Bound states of a waveguide junction with three leads

· · · · · ↑ · ·
· · · · A B · ·
· · · C D E F ·
· · · G H · I ·
· · J K L · M →
· N O · · · · ·
P Q · · · · · ·
↓ · · · · · · ·

A to Q are unit squares. Each arrow continues its row or column to infinity. With hard walls, bound the eigenvalues λₙ of −∇² below the continuum.

Bounds are rounded outwards (lower ones down, upper ones up). Gaps and binding energies come from the printed numbers.

The leads are 1 wide, so the continuum's edge is π² = 9.869604. Cutting off the leads and separating these pieces, with Neumann conditions on all sides that aren't entirely wall, can only lower any level that lies below the edge:

piece | size | hard on | levels/π²
AB, GH, NO, PQ | 2×1 | left, right | (1/2)² + 0 = 1/4; too high: 1 + 0 = 1
CDEF | 4×1 | left, right | (1/4)² + 0 = 1/16; (1/2)² + 0 = 1/4; (3/4)² + 0 = 9/16; too high: 1 + 0 = 1
I | 1×1 | left, right | too high: 1 + 0 = 1
JKL | 3×1 | left, right | (1/3)² + 0 = 1/9; (2/3)² + 0 = 4/9; too high: 1 + 0 = 1
M | 1×1 | left, bottom | (1/2)² + (1/2)² = 1/2; too high: (1/2)² + (3/2)² = 5/2

With ten values below 1, at most ten levels lie there. Hard walls around ABDE (2×2, with 1/2) and GHKL (2×2, with 1/2) prove at least two.

Cut each lead off. A hard wall at the cut raises the levels. A Robin wall with the coefficient κ = √(t − ε), where t is that lead's threshold, can only lower any level that lies below the energy ε. With ε at the edge, finite elements (Lehmann–Goerisch from below, Ritz from above) bracket the count:

lead kept, in widths | Robin levels ≥ | hard levels ≤ | count | time
0 | 3.071, 4.185, 6.387, 7.437, 8.131, 8.454, 8.991, 9.501, 9.965 | 3.118, 4.459, 6.629, 7.998, 9.020, 9.349, 10.41 | 6 to 8 | 0.6 s
1/2 | 3.098, 4.327, 6.499, 7.788, 8.639, 8.711, 9.275, 9.582, 9.975 | 3.102, 4.351, 6.535, 7.888, 8.869, 9.031, 9.995 | 6 to 8 | 0.7 s
3/2 | 3.099, 4.338, 6.516, 7.837, 8.743, 8.832, 9.418, 9.636, 9.956 | 3.101, 4.340, 6.518, 7.845, 8.772, 8.876, 9.589, 9.768, 10.12 | 8 | 0.7 s

Putting ε at each level gives the lower bounds below, and trial tails that decay at the rate κ give the upper ones. Binding is the edge minus the upper bound.

n | κ | lower | upper | binding/edge | gap/binding
1 | 2.601 | 3.09993 | 3.09996 | 68.6% | 0.00044%
2 | 2.351 | 4.33892 | 4.33895 | 56.0% | 0.00054%
3 | 1.83 | 6.51678 | 6.51687 | 34.0% | 0.0027%
4 | 1.423 | 7.84093 | 7.84143 | 20.5% | 0.025%
5 | 1.054 | 8.75745 | 8.75761 | 11.3% | 0.014%
6 | 1.007 | 8.85326 | 8.85345 | 10.3% | 0.019%
7 | 0.6211 | 9.48337 | 9.48360 | 3.91% | 0.060%
8 | 0.4329 | 9.68187 | 9.68206 | 1.90% | 0.10%

So exactly eight levels lie below the edge. The maps give the trial probabilities in percent (uncertified), with the sign of ψ, or ± where both signs matter.

n = 1, with under 1% in the leads:
 ·  ·  ·  ·  5  4  ·
 ·  ·  ·  9 24  5 <1
 ·  ·  · 20 22  · <1
 ·  · <1  6  5  · <1
 · <1 <1  ·  ·  ·  ·
<1 <1  ·  ·  ·  ·  ·

n = 2, with 1% in the leads:
  ·   ·   ·   · +14 +17   ·
  ·   ·   ·  <1 +15 +17  +1
  ·   ·   · −11  −8   ·  <1
  ·   ·  <1  −9  −7   ·  <1
  ·  <1  <1   ·   ·   ·   ·
 <1  <1   ·   ·   ·   ·   ·

n = 3, with 1% in the leads:
  ·   ·   ·   ·  +3 +10   ·
  ·   ·   · −15 −15  +5  +1
  ·   ·   ·  ±7  ±7   ·  <1
  ·   ·  +3 +21 +11   ·  <1
  ·  <1  +1   ·   ·   ·   ·
 <1  <1   ·   ·   ·   ·   ·

n = 4, with 3% in the leads:
  ·   ·   ·   ·  <1  <1   ·
  ·   ·   ·  +1  +1  <1  <1
  ·   ·   ·  <1  −1   ·  <1
  ·   ·  +9  ±1  −1   ·  <1
  · +27 +21   ·   ·   ·   ·
+12 +23   ·   ·   ·   ·   ·

n = 5, with 7% in the leads:
  ·   ·   ·   ·  −4  ±1   ·
  ·   ·   ·  <1  −2 +10 +21
  ·   ·   ·  <1  +2   · +15
  ·   ·  −7  −3  <1   · +11
  ·  ±1  −4   ·   ·   ·   ·
 +7  +5   ·   ·   ·   ·   ·

n = 6, with 11% in the leads:
  ·   ·   ·   ·  −2  −3   ·
  ·   ·   ·  +1  +1  +3  +8
  ·   ·   ·  <1  −2   ·  +7
  ·   · +15  +4  −2   ·  +6
  ·  ±1 +10   ·   ·   ·   ·
−15  −9   ·   ·   ·   ·   ·

n = 7, with 32% in the leads:
  ·   ·   ·   ·  +5  +8   ·
  ·   ·   ·  +1  ±2 −12  −8
  ·   ·   ·  +1  <1   ·  +5
  ·   ·  <1  <1  <1   · +26
  ·  <1  <1   ·   ·   ·   ·
 <1  <1   ·   ·   ·   ·   ·

n = 8, with 27% in the leads:
  ·   ·   ·   ·  ±3 −15   ·
  ·   ·   ·  −6 +15  ±3  −4
  ·   ·   · −11  ±2   ·  ±1
  ·   ·  <1  +2  +5   ·  +3
  ·  −1  −1   ·   ·   ·   ·
 +1  <1   ·   ·   ·   ·   ·